Using the spin of an open shell in a 2-RDM bound: 9 electrons in 7 orbitals of the radical CN[C]=N

The radical C₂H₅N₂ (SMILES CN[C]=N, with its heavy atoms numbered from the left). Bond lengths in Å: C3–N4 1.25; N4–H9 1.01. We keep 9 electrons in 7 atom-centred combinations of ROHF/6-31G orbitals of the doublet, and freeze the other 22. They are 1 = sp(N4→H9), 2 = s(H9), 3 = sp(C3), 4 = sp(N4), 5 = p(N2), 6 = p(C3), 7 = p(N4).

H = Σ h_pq E_pq + ½ Σ (pq|rs)(E_pq E_rs − δ_qr E_ps), where E_pq = a_p†a_q + b_p†b_q, and a and b annihilate up and down electrons. Our bounds are for this finite model, defined by these rounded integrals, with h_pq = h_qp, (pq|rs) = (qp|rs) = (rs|pq) and all others zero. Repulsion integrals under 4 were replaced by their mean field. All energies are in millihartree.
h11 = −4226, h22 = −2868, h33 = −3134, h44 = −3866, h55 = −2689, h66 = −3206, h77 = −3881, h12 = −395, h13 = −64, h14 = −100, h23 = 23, h24 = −118, h34 = 152, h56 = −106, h57 = −29, h67 = −98
(11|11) = 913, (11|22) = 515, (11|33) = 319, (11|44) = 644, (11|55) = 211, (11|66) = 347, (11|77) = 699, (22|22) = 800, (22|33) = 242, (22|44) = 375, (22|55) = 157, (22|66) = 245, (22|77) = 403, (33|33) = 634, (33|44) = 304, (33|55) = 319, (33|66) = 547, (33|77) = 312, (44|44) = 697, (44|55) = 215, (44|66) = 336, (44|77) = 612, (55|55) = 692, (55|66) = 340, (55|77) = 215, (66|66) = 638, (66|77) = 353, (77|77) = 704
(12|12) = 16, (13|13) = 4, (14|14) = 53, (17|17) = 65, (24|24) = 7, (27|27) = 5, (34|34) = 6, (36|36) = 54, (46|46) = 5, (47|47) = 56, (56|56) = 4, (67|67) = 5
(11|12) = −9, (11|13) = −6, (11|14) = 41, (11|23) = −6, (11|34) = −21, (11|56) = −8, (11|57) = 13, (11|67) = −18, (22|12) = 34, (22|13) = −5, (22|14) = 28, (22|23) = −13, (22|24) = −33, (22|34) = −13, (22|56) = −5, (33|14) = −16, (33|23) = 4, (33|24) = 4, (33|34) = 4, (33|56) = −9, (33|67) = −11, (44|12) = −19, (44|13) = 8, (44|14) = 30, (44|23) = −4, (44|24) = 16, (44|34) = −20, (44|56) = −6, (44|57) = 10, (44|67) = −14, (55|14) = −11, (55|24) = 6, (55|34) = 14, (55|56) = −7, (55|57) = 10, (55|67) = −8, (66|14) = −14, (66|24) = 9, (66|56) = −7, (66|67) = −10, (77|12) = −17, (77|14) = 22, (77|23) = −4, (77|24) = 9, (77|34) = −20, (77|56) = −7, (77|57) = 12, (77|67) = −12
(12|14) = 4, (13|14) = −5, (14|24) = −4, (14|67) = −5, (16|17) = −5, (16|36) = −4, (16|47) = −4, (17|36) = 6, (17|37) = −5, (17|46) = −5, (17|47) = 25, (35|36) = −4, (36|37) = −4, (36|46) = −5, (37|47) = −6, (46|47) = −5

How cheaply can we narrow the window on the energy E of the lowest doublet, and how much comes from its spin alone? The variational 2-RDM (two-electron reduced density matrix) lower bound, or bootstrap, is a semidefinite program. Its unknowns are the one- and two-body moments (expectation values), and it minimizes ⟨H⟩ under conditions that the true state meets. The moments that it finds, the minimizer, need not be those of any state. They can be taken real, and averaged over spin rotations and the changes of orbitals' signs that leave H unchanged. For an open shell, averaging over rotations makes the program smaller but the bound weaker. We start with the sum rules ⟨N⟩ = 9, ⟨E_pq N⟩ = 9⟨E_pq⟩ and ⟨S²⟩ = ¾, and with ⟨O†O⟩ ≥ 0 for every O that removes two electrons (the P condition), adds two (Q) or moves one (G). Our plan from the start is to take the state with Sz = S in place of the average over rotations. In the first step we compare that with some cheap conditions, and then we set a target for the gap. At each later step we try further conditions, going on to larger ones, up to a limit, if none gains much. We shortlist them by their results, and from that list keep the cheapest that meets the target, or else the cheapest that gains at least nine tenths as much as the best.

For orbital 1, say, α1 = a1†a1, β1 = b1†b1, α1′ = 1 − α1, n1 = E11, q1 = n1 − 1, and S1 is its spin. A configuration lists the number of electrons in each orbital. The upper bound comes from a trial state, here the lowest doublet eigenvector, at −18504.51. Its main configurations, with their weights rounded down, are 1112211 19.6%, 2012211 12.6%, 1112202 9.9%, 1121202 6.2%, 2012202 5.2%, 1112112 4.6%. Numbers are computed in floating point unless they are called proved. Proved bounds are rounded outwards. Unproved energies and gains can be off by 1 in their last digit, as we round them so that they add up. Working uses the printed numbers, an expectation value given without working uses the unrounded moments, and a 0 may be a small number rounded.

Step 1. P, Q and G give −18514.31, which leaves a gap of 9.80. We show a few of the moments, rounded, in units of 10⁻⁴. We mostly pick ones that differ a lot from the trial state's, or that a test below depends on.
moment | meaning | trial state | minimizer
S1·S2 | spin correlation of sp(N4→H9) and s(H9) | −4010 | −4084
S1·S4 | spin correlation of sp(N4→H9) and sp(N4) | 26 | 84
S3·S6 | spin correlation of sp(C3) and p(C3) | 355 | 552
S3·S7 | spin correlation of sp(C3) and p(N4) | −386 | −576
E31 | an electron from sp(N4→H9) to sp(C3) | 1428 | 1502
E14² | a pair from sp(N4) to sp(N4→H9) | −77 | −201
E76q1 | an electron from p(C3) to p(N4), times excess electrons in sp(N4→H9) | 1917 | 1840
Against the trial state, the minimizer changes the terms of H that move no electrons by −11.8. Among the others, it saves most on moving an electron from sp(N4→H9) to sp(C3) (−1.1), then a pair from sp(N4) to sp(N4→H9) (−0.7), then a pair from sp(C3) to p(C3) (−0.6).

In this step we search separately for inequalities that involve the total spin, and reserve up to two numbered tests for them, even if other kinds of test promise more. To find the other numbered tests, we scan thousands of simple inequalities and equations at the minimizer, and pick a few that it breaks, favouring short ones with a large estimated gain. For contrast, we sometimes add one that it meets.

(1) Let T = S5 + S6 + S7, the spin of p(N2), p(C3) and p(N4), and R = S − T. They must couple to spin ½, so T·S = ½(S² + T² − R²) is 0 if T² = 0, and otherwise has these ranges: T² = ¾, −¼ to ¾; T² = 2, −½ to 1; T² = 15/4, −¾ to 5/4. So T² − T·S ≥ 0.
⟨T·R⟩ = ⟨S1·S5 + S2·S5 + S3·S5 + S4·S5 + S1·S6 + S2·S6 + S3·S6 + S4·S6 + S1·S7 + S2·S7 + S3·S7 + S4·S7⟩ = −15 + 11 + 3 + (−6) + (−160) + 158 + 552 + (−34) + 173 + (−170) + (−576) + 35 = −29
With T·S = T² + T·R, ⟨T² − T·S⟩ = ⟨−T·R⟩ = 29, so it holds. The trial state gives 66.

Erdahl's T1 condition is ⟨O†O + OO†⟩ ≥ 0 for any sum O of products of three annihilators. The three-body terms cancel.
(2) This tests the amplitude for moving an electron from sp(N4) to s(H9) with the T1 operators u = a1a2b7, v = a1a2b6 and w = a1a4b7, writing (u,v) for ⟨u†v + vu†⟩.
(u,u) = ⟨α1α2β7 + α1′α2′β7′⟩ = ⟨1 − α1 − α2 − β7 + α1α2 + α1β7 + α2β7⟩ = 10000 − 6129 − 3821 − 6967 + 67 + 4128 + 2770 = 48
(v,v) = ⟨α1α2β6 + α1′α2′β6′⟩ = ⟨1 − α1 − α2 − β6 + α1α2 + α1β6 + α2β6⟩ = 10000 − 6129 − 3821 − 4168 + 67 + 2667 + 1515 = 131
(w,w) = ⟨α1α4β7 + α1′α4′β7′⟩ = ⟨α4′ − α1α4′ + α1β7 − α4′β7⟩ = 1307 − 811 + 4128 − 1082 = 3542
(u,v) = ⟨−b7†b6 + b7†b6α1 + b7†b6α2⟩ = −3870 + 2418 + 1389 = −63
(u,w) = ⟨−a2†a4 + a2†a4α1 + a2†a4β7⟩ = −668 + 433 + 550 = 315
(v,w) = ⟨a2†b6†b7a4⟩ = 167
For O = 8u + 4v − w, (O,O) = 64(48) + 16(131) + 3542 + 64(−63) − 16(315) − 8(167) = −1698, which is impossible. The trial state gives 1971. Mixing in 1698/3669 ≈ 46% of the trial state would repair it, so alone it can close at most that much of the gap.

T2 is like T1, but for products of a creator followed by two annihilators. T2′ extends T2 by letting each of its two squares add its own single annihilators, on any of the same orbitals, to O. Braces limit O to some orbitals. Three sets in braces give the orbitals for each of O's three factors. We can ask that a few orbitals have a positive reduced density matrix, with only the electron numbers and spins that the other orbitals can complete. Its higher moments are new unknowns, shared with any other condition on those orbitals.
A condition's cost is its number of Lagrange multipliers: one for an equation or inequality, and r(r + 1)/2 for each spin block with r rows, which makes 3724 for P, Q and G. Its least eigenvalue is that of its matrix at the current minimizer, in the moments' units, with a row for each distinct product of operators. Its gain is the rise in the bound when we add it and solve again. A density matrix has a row for each allowed state. Higher moments are chosen to make the least eigenvalue as large as possible, even where kept conditions share them.
Instead of averaging over rotations, we can take the member |ψ⟩ of the multiplet with Sz = S. Its up and down moments are then separate unknowns, the sum rules say that N↑ − 5, N↓ − 4 and S₊ = Σ a_p†b_p annihilate it, and each block has one change in Sz instead of one spin.
To search for good orbitals for a type of condition, we estimate the gains of many choices, solve with up to three of the most promising, and list the best. Other candidates may just take the orbitals of a numbered test. In all we solve with 12 conditions, and list 8.
condition | cost | least eigenvalue | gain
(2) alone | 1 | – | 0.15
(2) with any coefficients | 6 | −21 | 0.16
(1) for every choice of orbitals | 35 | – | 0.00
density matrix of {3,5,6,7} | 847 | −2.8 | 2.95
T1 on {2,4,6}{1,3,6,7}{1,2,3,4,7} | 2020 | −58 | 2.34
T2′ on {1,2,4,5,6,7}†{1,2}{1,2,3} | 2124 | −56 | 1.27
T1 on {1,2,3,4,6,7} | 2695 | −65 | 2.78
P, Q and G for Sz = S | 10675 | – | 5.29
Taking Sz = S gains most in this table, but we put a low cap on the others' cost. Adding all of T1 instead would gain 5.35 at a cost of 6958. As planned, we take Sz = S from now on, and the gap falls to 4.51. We set a target of 0.5.

Step 2.
moment | meaning | trial state | minimizer
α3 − β3 | spin density of sp(C3) | 7208 | 7146
α6 − β6 | spin density of p(C3) | 538 | 603
S1·S2 | spin correlation of sp(N4→H9) and s(H9) | −4010 | −4054
S2·S6 | spin correlation of s(H9) and p(C3) | 103 | 179
E65 | an electron from p(N2) to p(C3) | 5014 | 5030

(3) X = β1 + β2 + β3 − 1 takes integer values, so X(X − 1) ≥ 0.
⟨½X(X − 1)⟩ = ⟨1 − β1 − β2 − β3 + β1β2 + β1β3 + β2β3⟩ = 10000 − 6065 − 3766 − 2776 + 65 + 1543 + 990 = −9, which is impossible. The trial state gives 3.4.

(4) In a doublet, the spins of sp(C3) and p(N4) are correlated equally along every axis, since S3·S7 − 3 S3z S7z has spin 2, which can't couple ½ to ½.
⟨S3·S7 − 3 S3z S7z⟩ = ⟨−½ α3α7 + ½ β3α7 + ½ α3β7 − a3†b7†b3a7 − ½ β3β7⟩ = −½(6672) + ½(2280) + ½(7159) − 288 − ½(2253) = −31, which is impossible.

Spin-resolved P, Q and G count only the part of O|ψ⟩ whose spin equals its Sz = M ≥ 0. With O′ = [S₊, O] and O″ = [S₊, O′], its squared norm is ⟨O†O⟩ − ⟨O′†O′⟩/(2M + 2) + ⟨O″†O″⟩/(2(2M + 2)(2M + 3)). The quadrupole sum rules say that all two-body operators of spin 2 have zero expectation in a doublet.
We solve with 11 conditions, and list 9.
condition | cost | least eigenvalue | gain
(3) for every choice of orbitals | 35 | – | 0.03
density matrix of {1,2,3} | 218 | – | 0.33
quadrupole sum rules | 231 | – | 0.50
T2 on {1,2}†{2,3}{1,2,3} | 548 | −16 | 0.05
T1 on {1,2,3,4} | 620 | −21 | 0.56
density matrices of {1,2,3}, {1,2,4}, {3,5,6} and {5,6,7} | 872 | – | 0.79
spin-resolved P | 1456 | −13 | 0.06
spin-resolved Q | 1456 | −15 | 0.10
spin-resolved G | 6076 | −23 | 0.44
We keep the density matrices of {1,2,3}, {1,2,4}, {3,5,6} and {5,6,7}, and the gap falls to 3.72.

Step 3.
moment | meaning | trial state | minimizer
α3 − β3 | spin density of sp(C3) | 7208 | 7139
α6 − β6 | spin density of p(C3) | 538 | 585
S1·S2 | spin correlation of sp(N4→H9) and s(H9) | −4010 | −4044
S2·S6 | spin correlation of s(H9) and p(C3) | 103 | 168
E71² | a pair from sp(N4→H9) to p(N4) | −62 | −164

(5) This tests the amplitude for moving an electron from sp(N4) to sp(C3) with the T1 operators u = b1b2b3 and v = b1b2b4.
(u,u) = ⟨β1β2β3 + β1′β2′β3′⟩ = ⟨1 − β1 − β2 − β3 + β1β2 + β1β3 + β2β3⟩ = 0
(v,v) = ⟨β1β2β4 + β1′β2′β4′⟩ = ⟨β4′ + β1β2 − β1β4′ − β2β4′⟩ = 0
(u,v) = ⟨−b3†b4 + b3†b4β1 + b3†b4β2⟩ = 12
For O = u − v, (O,O) = 0 + 0 − 2(12) = −24, which is impossible. The trial state gives 9.3.

(6) In a doublet, the spins of sp(N4→H9) and s(H9) are correlated equally along every axis, since S1·S2 − 3 S1z S2z has spin 2, which can't couple ½ to ½.
⟨S1·S2 − 3 S1z S2z⟩ = ⟨−½ α1α2 + ½ β1α2 + ½ α1β2 − a1†b2†b1a2 − ½ β1β2⟩ = −½(59) + ½(2762) + ½(2753) − 2697 − ½(67) = −2.5, which is impossible.

We solve with 23 conditions, and list 12. From a long list like this one we also drop some at random, but never the best of all.
condition | cost | least eigenvalue | gain
T1 on {1}{2}{3,4} | 48 | −12 | 0.09
quadrupole sum rules | 231 | – | 0.37
T1 on {1,2,3,4} | 620 | −18 | 0.28
density matrices of {1,2,5}, {1,2,6}, {2,5,6} and {4,5,6} | 872 | – | 0.08
spin-resolved P | 1456 | −2.4 | 0.01
spin-resolved Q | 1456 | −14 | 0.07
T1 on {1,2,3,4,7} | 2660 | −21 | 0.68
spin-resolved G | 6076 | −22 | 0.34
T1 on {1,3,4,5,6,7} | 8610 | −24 | 0.54
all of T1 | 23016 | −42 | 2.15
T2 on {1,2,3,4,5,6,7}†{1,2,6,7}{1,2,6,7} | 25676 | −23 | 0.46
T2 on {1,2,4,6,7} | 33350 | −42 | 0.76
We keep all of T1, and the gap falls to 1.57.

Step 4.
moment | meaning | trial state | minimizer
α3 − β3 | spin density of sp(C3) | 7208 | 7176
α6 − β6 | spin density of p(C3) | 538 | 567
S1·S7 | spin correlation of sp(N4→H9) and p(N4) | 119 | 153
S2·S7 | spin correlation of s(H9) and p(N4) | −140 | −174
E14 | an electron from sp(N4) to sp(N4→H9) | −111 | −101
Against the trial state, the minimizer changes the terms of H that move no electrons by −2.00. Among the others, it saves most on moving an electron from sp(N4) to sp(N4→H9) (−0.18), then an electron from sp(N4→H9) to sp(C3) (−0.17), then a pair from sp(N4) to sp(N4→H9) (−0.16).

A triangle inequality says that the probabilities of an occupation pattern on three spin orbitals and of its opposite have a nonnegative sum.
We solve with 11 conditions, and list 10.
condition | cost | least eigenvalue | gain
quadrupole sum rules | 231 | – | 0.10
density matrices of {1,2,5}, {1,2,6}, {1,2,7} and {1,3,4} | 872 | – | 0.06
spin-resolved Q | 1456 | −2.2 | 0.02
spin-resolved P | 1456 | 1.6 | 0.00
all triangle inequalities | 1456 | 2.3 | 0.00
T2 on {5,6,7}†{1,2,3,4}{1,2,3,4} | 4764 | −5.3 | 0.08
spin-resolved G | 6076 | −4.6 | 0.05
T2 on {1,2,4,6,7} | 33350 | −3.8 | 0.05
T2 on {1,3,4,5,6,7}†{3,5,6,7}{1,3,4,5,6,7} | 83592 | −9.5 | 0.31
T2 on {2,3,4,5,6,7}†{3,5,6,7}{2,3,4,5,6,7} | 83592 | −9.2 | 0.30
The last addition has cut the gain of T2 on {1,2,4,6,7} from 0.76 to 0.05. We keep T2 on {1,3,4,5,6,7}†{3,5,6,7}{1,3,4,5,6,7}, and the gap falls to 1.26.

Step 5.
moment | meaning | trial state | minimizer
α3 − β3 | spin density of sp(C3) | 7208 | 7186
α6 − β6 | spin density of p(C3) | 538 | 560
S1·S7 | spin correlation of sp(N4→H9) and p(N4) | 119 | 152
S2·S7 | spin correlation of s(H9) and p(N4) | −140 | −175
E14 | an electron from sp(N4) to sp(N4→H9) | −111 | −104

condition | cost | least eigenvalue | gain
quadrupole sum rules | 231 | – | 0.03
spin-resolved Q | 1456 | −1.5 | 0.01
spin-resolved P | 1456 | 1.2 | 0.00
spin-resolved G | 6076 | −2.9 | 0.02
T2 on {1,2,4,6,7} | 33350 | −2.1 | 0.03
T2 on {2,3,4,5,6,7}†{3,5,6,7}{2,3,4,5,6,7} | 83592 | −2.8 | 0.03
We keep the quadrupole sum rules, and the gap falls to 1.23.

In one more step we solve with 5 conditions, but the one that we would keep narrows the gap by only 4%. We stop without it.

The bound falls short of the target. All three spin-resolved conditions and the quadrupole sum rules, in place of our additions, would leave 3.51. Leaving out each addition in turn would lose 0.01, 1.19, 0.24 and 0.03. For comparison, P, Q and G for Sz = S would leave 1.63 with all of T1 at a cost of 23016, or 0.08 with all of T2′ at a cost of 276276.

For the conditions that we kept, the Lagrange multipliers write H as a constant plus terms with nonnegative expectation values (a sum-of-squares certificate, too long to print). Rounding them and the trial state, checking in exact arithmetic and rounding the result outwards proves −18505.74 ≤ E ≤ −18504.50.
Evaluating the certificate in the trial state shows where the remaining gap is, rounded so as to add up: 0.08 in Q, 0.33 in G, 0.04 in the density matrices of {1,2,3}, {1,2,4}, {3,5,6} and {5,6,7}, 0.52 in all of T1 and 0.26 in T2 on {1,3,4,5,6,7}†{3,5,6,7}{1,3,4,5,6,7}. The other conditions have under 0.01 each.